Band minimum with Raman-type spin–orbit coupling, in a square lattice with plane group p4gm

A spin-½ particle in the infinite plane has H = p² + 0.8 p₁σy + 0.3 σz + V, where p₁ and p₂ are the components of −i∇ along ∇x and across it (on the side of ∇y), and

V = 2 C₁ − C₂
C₁ = sin 2x sin y − sin x sin 2y
C₂ = sin 3x sin 2y − sin 2x sin 3y

Lengths are in units of a/2π and energies of (2πħ/a)²/2m, for a square of side a. Reciprocal vectors G = (h, j) have integer entries, and |G|² = h² + j². Bound its least energy E₁ over all Bloch vectors.

Bounds are rounded outwards (lower ones down, upper ones up), and squared distances are rounded up. Percentages come from the printed numbers.

Term by term V ≥ −(2×2 + 1×2) = −6, and subdividing the cell proves V ≥ v = −4.28. First bound E₀, the least energy of p² + V, whose eigenfunction is positive and so fully symmetric.

function | t = p² | mean square
f₁ = 1 | 0 | 1
f₂ = cos x cos y | 2 | 1/4
f₃ = cos 2x + cos 2y | 4 | 1
f₄ = sin 2x sin y − sin x sin 2y | 5 | 1/2
f₅ = cos 3x cos y + cos x cos 3y | 10 | 1/2
f₆ = sin 3x sin 2y − sin 2x sin 3y | 13 | 1/2
f₇ = cos 4x + cos 4y | 16 | 1
f₈ = cos 3x cos 3y | 18 | 1/4
f₉ = cos 4x cos 2y + cos 2x cos 4y | 20 | 1/2
f₁₀ = cos 5x cos y + cos x cos 5y | 26 | 1/2
f₁₁ = cos 4x cos 4y | 32 | 1/4
f₁₂ = cos 5x cos 3y + cos 3x cos 5y | 34 | 1/2

C₁f₁ = f₄
C₂f₁ = f₆
Vf₁ = 2 f₄ − f₆
C₁f₄ = (1/2) f₁ − (1/2) f₂ − (1/4) f₃ + (1/2) f₅ − (1/4) f₇ − (1/2) f₈ + (1/4) f₉
C₂f₄ = (1/2) f₂ − (1/4) f₃ − (1/4) f₅ + (1/4) f₇ + (1/4) f₉ − (1/4) f₁₀ − (1/2) f₁₁ + (1/4) f₁₂
Vf₄ = f₁ − 1.5 f₂ − 0.25 f₃ + 1.25 f₅ − 0.75 f₇ − f₈ + 0.25 f₉ + 0.25 f₁₀ + 0.5 f₁₁ − 0.25 f₁₂

Orthogonal to f₁ and f₄, p² + V ≥ t + v ≥ 2 − 4.28 = −2.28. So E = −2.46 is a lower bound if the Schur complement of p² + V − E on f₁ and f₄ is nonnegative. Each other function lowers that by at most the product of its couplings over t + v − E, which leaves [[a, b], [b, c]], with
a = 2.46 − 0.5/11.18 ≥ 2.4152
c = 3.73 − 0.5625/0.18 − 0.0625/2.18 − 0.78125/8.18 − 0.5625/14.18 − 0.25/16.18 − 0.03125/18.18 − 0.03125/24.18 − 0.0625/30.18 − 0.03125/32.18 ≥ 0.4196
b = 1
As a > 0 and ac ≥ b², E₀ ≥ −2.46. From above, f₁ + u f₄ has energy (2 u + 2.5 u²)/(1 + 0.5 u²), and u = −0.37 gives E₀ ≤ −0.372. More functions give −0.4813 ≤ E₀ ≤ −0.4812.

Without V the least energy is min [p² − √(0.64 p² + 0.09)] = −0.300625, so E₁ ≥ −4.581. Multiplying the minimizing spinor plane wave by that eigenfunction gives E₁ ≤ E₀ − 0.300625 ≤ −0.781. Completing squares, H = (p₁ + 0.4σy)² + p₂² − 0.16 + 0.3σz + V. A gauge field, even a matrix one, can't bring the kinetic energy below that of the spinor's modulus, so this diamagnetic inequality gives E₁ ≥ E₀ − 0.16 − 0.3 ≥ −0.942. Or give a share s of p² to the spin terms and the rest to V, and add the two parts' least energies. These rows include the best of s = 0.1, 0.2, …, 0.9:

s | spin part ≥ | lattice part ≥ | E₁ ≥
0.1 | −1.615 | −0.543 | −2.158
0.3 | −0.576 | −0.719 | −1.295
0.5 | −0.391 | −1.020 | −1.411

V's symmetries that keep the two axes, with the spin turned to match and time reversed for each reflection, leave 1/4 of the zone, a quadrilateral with corners Γ = (0, 0), X = (1/2, 0), X′ = (0, 1/2) and M = (1/2, 1/2). Keep 354 spinor waves, and use H ≥ p² − 0.8 |p| − 4.58 on the rest, with |p| ≥ |G| − max |k|, in a Schur complement at energy 0.5, to get a lower matrix. Cut the domain into cells, and let μ be the lower matrix's least eigenvalue at k, which is at most the lowest band there. For any point c, μ − |k − c|² is concave in k, so its least value at the corners bounds the whole cell. With rounded entries, eight triangles give E₁ ≥ −0.828:

corners | μ there | c | squared distance to c | least difference
Γ, (0, 1/4), (1/4, 1/4) | −0.815, −0.772, −0.765 | (0.08, 0.08) | 0.013, 0.036, 0.058 | −0.828
Γ, (1/8, 0), (1/8, 1/8) | −0.815, −0.814, −0.803 | (0.06, 0.02) | 0.004, 0.005, 0.016 | −0.819
(0, 1/4), X′, (1/4, 1/4) | −0.772, −0.657, −0.765 | (0.11, 0.25) | 0.013, 0.075, 0.020 | −0.785
(1/8, 0), (1/4, 0), (1/8, 1/8) | −0.814, −0.808, −0.803 | (0.16, 0.02) | 0.002, 0.009, 0.013 | −0.817
(1/8, 1/8), (1/4, 0), (1/4, 1/4) | −0.803, −0.808, −0.765 | (0.2, 0.05) | 0.012, 0.005, 0.043 | −0.815
(1/4, 0), X, (1/4, 1/4) | −0.808, −0.763, −0.765 | (0.28, 0.04) | 0.003, 0.050, 0.045 | −0.813
(1/4, 1/4), X′, M | −0.765, −0.657, −0.654 | (0.25, 0.28) | 0.001, 0.111, 0.111 | −0.768
(1/4, 1/4), X, M | −0.765, −0.763, −0.654 | (0.39, 0.14) | 0.032, 0.032, 0.142 | −0.797

Ritz's value at Γ gives E₁ ≤ −0.814996. The slack is the distance to the best upper bound, as a share of E₀ − E₁ ≈ 0.334. Now bisect the worst cell repeatedly, each half keeping its parent's bound if that is better. Here the corner values and distances aren't rounded.

method | E₁ ≥ | slack | time
diamagnetic | −0.942 | 38% | –
sharing, s = 0.3 | −1.295 | 144% | –
two triangles | −0.875 | 18% | 0.4 s
eight triangles | −0.826 | 3.3% | 2.3 s
30 triangles | −0.815024 | 0.0084% | 8.8 s

So −0.815024 ≤ E₁ ≤ −0.814996. The spin terms gain between 1.11 and 1.12 times what they do without V. At other couplings:

spin–orbit terms times | E₀ − E₁ | without V | a near-best k
0.5 | [0.307, 0.308] | 0.300 | (0, 0)
1 | [0.333, 0.334] | 0.301 | (0, 0)
1.5 | [0.448, 0.449] | 0.423 | (0.48, 0)